Electrons at fillings 1/9, 2/7 and 4/9 of the n = 3 Landau level, between two metal gates

Spin-polarized electrons on the infinite plane are confined to the n = 3 Landau level, with ν particles per flux quantum. Lengths are in magnetic lengths ℓ, and energies in e²/ℓ. Metal planes lie at distance 3 on both sides. The pair potential is v(r) = Σⱼ (−1)ʲ/√(r² + 36j²), summed over all integers j, with transform v̂(k) = 2π tanh(3k)/k. The level's form factor is F = 1 − (3/2)x + (3/8)x² − (1/48)x³, with x = k². We bound ε, the least interaction energy per particle less the uniform mean field, in this projected model.

Bounds are rounded outwards: lower ones and their terms down, and upper ones (the trial states' energies) up. Gaps and percentages come from the printed numbers.

The guiding centres Rⱼ have a structure factor s = ⟨|Σⱼ exp(ik·Rⱼ)|²⟩/N ≥ 0, averaged over angles and without the mean density's peak. Write x = k² and [f] = ∫s f exp(−x/2) dx. A particle has on average aₘ = 2ν − 2(−1)ᵐ + [Lₘ] ≥ 0 partners of relative angular momentum m, with Laguerre's Lₘ(x). The statistics make aₘ = 0 for even m. With U = (1 − (3/2)x + (3/8)x² − (1/48)x³)² v̂/(4π), ε = ε₀ + [U]/2, where ε₀ = −½∫U exp(−x/2) dx = −0.26453, rounded down. Since s ≥ 0, any W ≤ U has [W] ≤ [U]. A certificate is a W whose moment the constraints bound from below. Interval arithmetic proves each inequality for all x > 0.

Those are the pair constraints. For three-fermion operators O, ⟨O†O + OO†⟩ ≥ 0 gives matrix conditions on the same unknowns. T2 is for a pair with odd m and a hole with angular momentum j about it, up to some m + j. Its diagonal is aₘ/4 + [ψ] ≥ 1, where ψ = 2(i!/(i + l)!) xˡ Lᵢ⁽ˡ⁾(x)² exp(−x/2), i = min(m, j) and l = |m − j|. T1 is for three particles, up to some total angular momentum, and starts with 3a₁ + a₃ ≥ 16 − 16/(3ν).

ν = 1/9.
W = 0.0724L₀ + 0.0292L₂ + 0.0089L₃ + 0.0347L₄ + 0.0203L₅ + 0.0506L₆ + 0.0119L₇ = 0.228 − 0.7123x + 1.476x²/2 − 1.7792x³/6 + 1.3117x⁴/24 − 0.5738x⁵/120 + 0.1339x⁶/720 − 0.0119x⁷/5040 ≤ U

x | 0.5 | 0.9 | 2 | 3.8 | 7 | 9.4 | 15
U | 0.0800 | 0.0020 | 0.1571 | 0.0470 | 0.5651 | 1.216 | 7.141
W | 0.0226 | 0.0017 | 0.1162 | 0.0469 | 0.4871 | 1.215 | 5.504

So [W] = 0.2916 − 0.456ν + 0.0089a₃ + 0.0203a₅ + 0.0119a₇, and ε ≥ −0.26453 + 0.12046 = −0.14407.

ν = 2/7. Use T2 for m = 3 and j = 0, with ψ = (1/3)x³ exp(−x/2). The optimum with pair constraints alone violates it, with a₃/4 + [ψ] = 0.958.
W = 0.0517L₀ + 0.0277L₂ + 0.001175L₃ + 0.0256L₄ + 0.0103L₅ + 0.0438L₆ + 0.0076L₇ + 0.0047ψ = 0.167875 − 0.528825x + 1.104425x²/2 − 1.348575x³/6 + 1.0001x⁴/24 − 0.4327x⁵/120 + 0.097x⁶/720 − 0.0076x⁷/5040 + 0.0047ψ ≤ U

x | 0.5 | 0.9 | 2 | 4.6 | 7 | 10.5 | 15
U | 0.0800 | 0.0020 | 0.1571 | 0.00001 | 0.5651 | 0.9464 | 7.141
W | 0.0161 | 0.0014 | 0.0854 | −0.0002 | 0.5037 | 0.9437 | 6.244

So [W] = 0.26415 − 0.33575ν + 0.0103a₅ + 0.0076a₇ + 0.0047(a₃/4 + [ψ] − 1), and ε ≥ −0.26453 + 0.08411 = −0.18042.

ν = 4/9. Use T2 for m = 5 and j = 1, with ψ = (1/60)x⁴(5 − x)² exp(−x/2). The optimum with pair constraints alone violates it, with a₅/4 + [ψ] = 0.555.
W = 0.0387L₀ + 0.0254L₂ + 0.0192L₄ + 0.0024L₅ + 0.0387L₆ + 0.0052L₇ + 0.0096ψ = 0.1296 − 0.4082x + 0.8543x²/2 − 1.0568x³/6 + 0.7937x⁴/24 − 0.3438x⁵/120 + 0.0751x⁶/720 − 0.0052x⁷/5040 + 0.0096ψ ≤ U

x | 0.5 | 0.8 | 2 | 4.9 | 7 | 11.2 | 15
U | 0.0800 | 0.0005 | 0.1571 | 0.0093 | 0.5651 | 0.5802 | 7.141
W | 0.0124 | −0.0004 | 0.0652 | 0.0090 | 0.5080 | 0.5798 | 6.537

So [W] = 0.2384 − 0.2592ν + 0.0052a₇ + 0.0096(a₅/4 + [ψ] − 1), and ε ≥ −0.26453 + 0.06160 = −0.20293.

Upper bounds come from Hartree–Fock states. Uniform occupation gives νε₀, and each density wave adds its direct energy less its exchange. Laughlin's 1/p state has aₘ = 0 for m < p, so its energy is at most the largest that the constraints then allow. One crystal with nearly the same aₘ as another is left out.

State | ν = 1/9 | ν = 2/7 | ν = 4/9
uniform occupation | −0.0293 | −0.0755 | −0.1175
stripes | −0.0934 (period 7.2) | −0.1464 (period 7) | −0.1782 (period 7.2)
triangular Wigner crystal | −0.1160 | −0.1199 | −0.1602
triangular crystal of 2-particle bubbles | −0.0783 | −0.1480 | −0.1561
Laughlin fluid | −0.0266 (1/9) | 0.0092 (1/3 with quasiholes) | –
triangular crystal of 3-particle bubbles | – | −0.1543 | −0.1718
triangular crystal of 4-particle bubbles | – | −0.1364 | −0.1775
triangular crystal of 5-particle bubbles | – | −0.1074 | −0.1738
domains of Laughlin's 1/3 and 2/3 | – | – | −0.0295

Optimized lower bounds follow, first from the pair constraints up to a given m, and last with one group of them left out.

Constraints | ν = 1/9 | ν = 2/7 | ν = 4/9 | Time
s ≥ 0 alone | −0.2646 | −0.2646 | −0.2646 | –
m ≤ 1 | −0.2646 | −0.2646 | −0.2646 | 0.04 s
m ≤ 3 | −0.2646 | −0.2646 | −0.2646 | 0.04 s
m ≤ 5 | −0.2646 | −0.2646 | −0.2646 | 0.05 s
m ≤ 7 | −0.1440 | −0.1806 | −0.2049 | 0.1 s
m ≤ 11 | −0.1254 | −0.1765 | −0.2047 | 0.09 s
m ≤ 15 | −0.1239 | −0.1764 | −0.2046 | 0.2 s
m ≤ 19 | −0.1239 | −0.1764 | −0.2046 | 0.3 s
pairs and T1 to 15 | −0.1239 | −0.1764 | −0.1949 | 0.3 s
pairs and T2 to 4 | −0.1239 | −0.1762 | −0.2046 | 0.3 s
pairs and T2 to 10 | −0.1239 | −0.1719 | −0.1946 | 0.4 s
pairs and T1 to 15 and T2 to 16 | −0.1238 | −0.1710 | −0.1922 | 1.9 s
m ≤ 19 without the statistics' zeros | −0.1239 | −0.1764 | −0.2046 | –
m ≤ 19 without aₘ ≥ 0 | −0.1716 | −0.1899 | −0.2065 | –

With gaps relative to the best trial state's gain over uniform occupation:
At ν = 1/9, −0.1238 ≤ ε ≤ −0.1160 (9.0%); T1 and T2 close 1.3% of the gap that pairs leave.
At ν = 2/7, −0.1710 ≤ ε ≤ −0.1543 (21%); T1 and T2 close 24% of the gap that pairs leave.
At ν = 4/9, −0.1922 ≤ ε ≤ −0.1782 (23%); T1 and T2 close 47% of the gap that pairs leave.

The first amplitudes at the relaxations' optima are uncertified, and 0 means under 0.0005.

m | 1 | 3 | 5 | 7
pseudopotential Vₘ | 0.145 | 0.119 | 0.106 | 0.0776
ν = 1/9: aₘ with pair constraints | 0 | 0 | 0 | 0
with T1 and T2 | 0 | 0 | 0 | 0
in the best trial state | 0 | 0.0007 | 0.01 | 0.06
ν = 2/7: aₘ with pair constraints | 1.57 | 0 | 0 | 0
with T1 and T2 | 1.40 | 0.21 | 0 | 0
in the best trial state | 1.50 | 0.52 | 0.16 | 0.48
ν = 4/9: aₘ with pair constraints | 1.95 | 1.62 | 0 | 0
with T1 and T2 | 1.89 | 1.23 | 0.90 | 0.56
in the best trial state | 2.01 | 1.17 | 1.08 | 1.34